Weighted clusters for the spin-1 Heisenberg model on a bond-depleted triangular lattice, J = (1, 1)

Spins 1 sit on an infinite triangular lattice with 1/4 of its bonds removed. Its 2D cell has four sites (A1 to A3, B), and A2(1,0) is A2 shifted by (1,0) cells. Each cell's nine bonds form two symmetry classes:
class 1, J₁ = 1: A1–A2, A1–A2(1,0), A1–A3, A1–A3(0,1), A2–A3, A2–A3(−1,1) (making a connected net)
class 2, J₂ = 1: A1–B(0,1), A2–B, A3–B(1,0) (making three-arm stars)
H = Σ J Sᵢ·Sⱼ counts each bond once, with ħ = 1. Bound the ground-state energy per site, e.

Bounds are rounded outwards (lower ones down, upper ones up), and a tiny safety margin can shift even round values. Unless stated otherwise, gaps and percentages come from the printed numbers.

Let c₁, c₂ be the means of ⟨S·S⟩ over each class. Then e = 1.5 c₁ + 0.75 c₂. Adding angular momenta shows 3c₂ ≥ −4 on a three-arm star (B, A2, A1(0,−1), A3(−1,0)) and 3c₁ ≥ −3 on a triangle (A1, A2, A3). Multiplying by 0.25 and 0.5 and summing gives e ≥ −2.5000.

Any state bounds e from above. These repeat a unit along the given cell vectors, perhaps with commuting or disjoint gates on top, so that interval arithmetic can evaluate them on the infinite lattice.
optimized unit | repeated by | e ≤
twelve unentangled spins | (1,1) (1,−2) | −1.5 + 10⁻⁶
twelve spins with 27 commuting gates exp(−iθSᶻSᶻ), one a bond, in local axes | (1,1) (1,−2) | −1.7660
two 9-site and one 6-site cluster | (3,−3) (1,1) | −1.7012
one 10-site and one 2-site cluster joined by three 3-site gates | (1,1) (1,−2) | −1.7983

For Anderson's cluster bound, spread one cell's total couplings, 6 for c₁ and 3 for c₂, over the matching terms in a cluster, to make an operator W. Averaged over its symmetry copies, ⟨W⟩ = 4e in the ground state, so e ≥ λ/4 for its lowest eigenvalue λ. The weights can be tuned, and other terms added with weights that cancel over equivalent places, since neither changes that average. These are six of 43 clusters tried with tuned weights, each the best trade-off of bound and simplicity in its size range, except IV, picked as a weaker contrast:
I, a class-1 bond with two of its seven neighbours: A1, A2, A3, B(0,1)
II, a class-1 bond with three of its seven neighbours: A1, A2, A3, B(0,1), B
III, A1 with its five neighbours and one further site: A1, B(0,1), A3, A2(1,0), B(1,0), A2, A3(0,1)
IV, B with its three neighbours and three further sites: B, A2, A1(0,−1), A3(−1,0), A3, A1(−1,0), A2(0,−1)
V, A1 with its five neighbours and two further sites: A1, B(0,1), A3, A2(1,0), B(1,0), A1(1,−1), A2, A3(0,1)
VI, A1 with its five neighbours and four further sites: A1, B(0,1), A3, A2(1,0), B(1,0), A1(1,−1), A2, A3(0,1), A3(1,0), A2(1,−1)

The table has certified lower bounds on e, with the number of free weights in brackets. The gap is from a row's best bound to the best trial state's energy, relative to that energy's magnitude, 1.7983.
cluster | sites | bonds by class | equal weights | tuned weights | added pair terms | added four-site terms | gap | seconds
I | 4 | 3+1 | −2.5001 | −2.3292 (2) | −2.2773 (4) | none free | 27% | <0.1
II | 5 | 3+2 | −2.3098 | −2.2771 (3) | −2.2712 (10) | −2.2712 (13) | 26% | 0.1
III | 7 | 6+3 | −2.1375 | −2.0821 (3) | −2.0538 (10) | −2.0490 (13) | 14% | 0.3
IV | 7 | 6+3 | −2.9336 | none free | none free | none free | 63% | <0.1
V | 8 | 6+4 | −2.0809 | −2.0337 (4) | −2.0009 (14) | −1.9956 (18) | 11% | 1
VI | 10 | 10+4 | −2.3931 | −2.0330 (6) | −1.9877 (28) | not run | 11% | 34
On VI, tuned weights close 61% of the gap from −2.3931 and added pair terms 7.6%. The 5 sites of II beat the 7 of IV by 0.6624.

Number the sites of V from 1 to 8. Each row's terms share its weight evenly.
for | terms | equal weight | mean in a ground state of that W | tuned weight
c₁ | 1–3, 1–4 | 2 | −0.344 | 2.34
c₁ | 1–7, 1–8 | 2 | −0.553 | 2.23
c₁ | 3–7, 4–8 | 2 | −1.328 | 1.43
c₂ | 1–2 | 0.75 | −1.393 | 0.97
c₂ | 3–5, 4–5 | 1.5 | −1.148 | 1.53
c₂ | 5–6 | 0.75 | −1.472 | 0.5
Equal weights let c₁ be −1.328 on 3–7 but −0.344 on the equivalent 1–3. Tuning gives these two terms the weights 0.72 and 1.2, and both means become −0.716 in a mixture of the tuned W's lowest states. For total Sᶻ = 0, 1, 2, 3, 4, W's lowest levels are −8.1347, −8.1347, −8.1347, −8.1321, −7.9518, and no other sector goes below the least of them. With these rounded weights, interval Cholesky factorization proves W ≥ −8.1348, so e ≥ −2.0337.

That optimum still tells apart operators that the lattice makes equivalent. Added terms equalize the sets (a), (b) and (c) in turn, each the best of up to four tried, using four of the ten further free weights.
set | added terms | mean just before its turn | weight
(a) | (S·S)² on 1–3, 1–4 | 1.616 | 0.3
(a) | (S·S)² on 1–7, 1–8 | 1.546 | 0.2
(a) | (S·S)² on 3–7, 4–8 | 1.280 | −0.5
(b) | S·S on 3–4 | 0.963 | 0.3
(b) | S·S on 3–6, 4–6 | 0.935 | −0.3
(c) | (S·S)² on 1–5 | 1.075 | 0.1
(c) | (S·S)² on 2–7, 2–8 | 1.050 | −0.1
The six earlier weights are now 2.5, 2.4, 1.1, 1.1, 1.4, 0.5. With this rounding, W ≥ −8.0415, so e ≥ −2.0104, a gain of 0.0233. With unrounded weights, the three steps bring 93%, 5% and 2% of the gain. The table's −2.0009 comes from a separate certificate, with all 14 free weights tuned to seven decimals.

The best lower bound is the table's entry for VI with added pair terms, whose certificate isn't printed. So −1.9877 ≤ e ≤ −1.7983, which is 0.2983 to 0.4877 below the unentangled state's −1.5. Diagonalizing 12 sites with periods (1,1) (1,−2) gives an uncertified −1.9544.
uncertified mean | optimum of cluster VI | best trial state | difference × coefficient in e
c₁ | −0.6739 | −0.5832 | 0.1361
c₂ | −1.3024 | −1.2315 | 0.0532
The last column adds up to 0.1893, which differs from cluster VI's gap of 0.1894 owing to rounding.

Retuning cluster V, without added terms, at other values of J₂ gives these bounds, beside its uncertified means:
J₂ | e ≥ | c₁ | c₂
0.25 | −1.3538 | −0.78 | −1.02
0.5 | −1.5647 | −0.74 | −1.20
0.75 | −1.7957 | −0.73 | −1.26
1.25 | −2.2751 | −0.71 | −1.29
1.5 | −2.5185 | −0.70 | −1.30
2 | −3.0087 | −0.69 | −1.31
Used as a trial state at another J₂, the original ground state has energy e + (0.75 c₂)(J₂ − 1), which can't be below that row's bound. Since e ≤ −1.7983, J₂ = 2 gives c₂ ≥ (−3.0087 + 1.7983)/0.75 ≥ −1.614 and J₂ = 0.25 gives c₂ ≤ (−1.3538 + 1.7983)/(−0.5625) ≤ −0.790.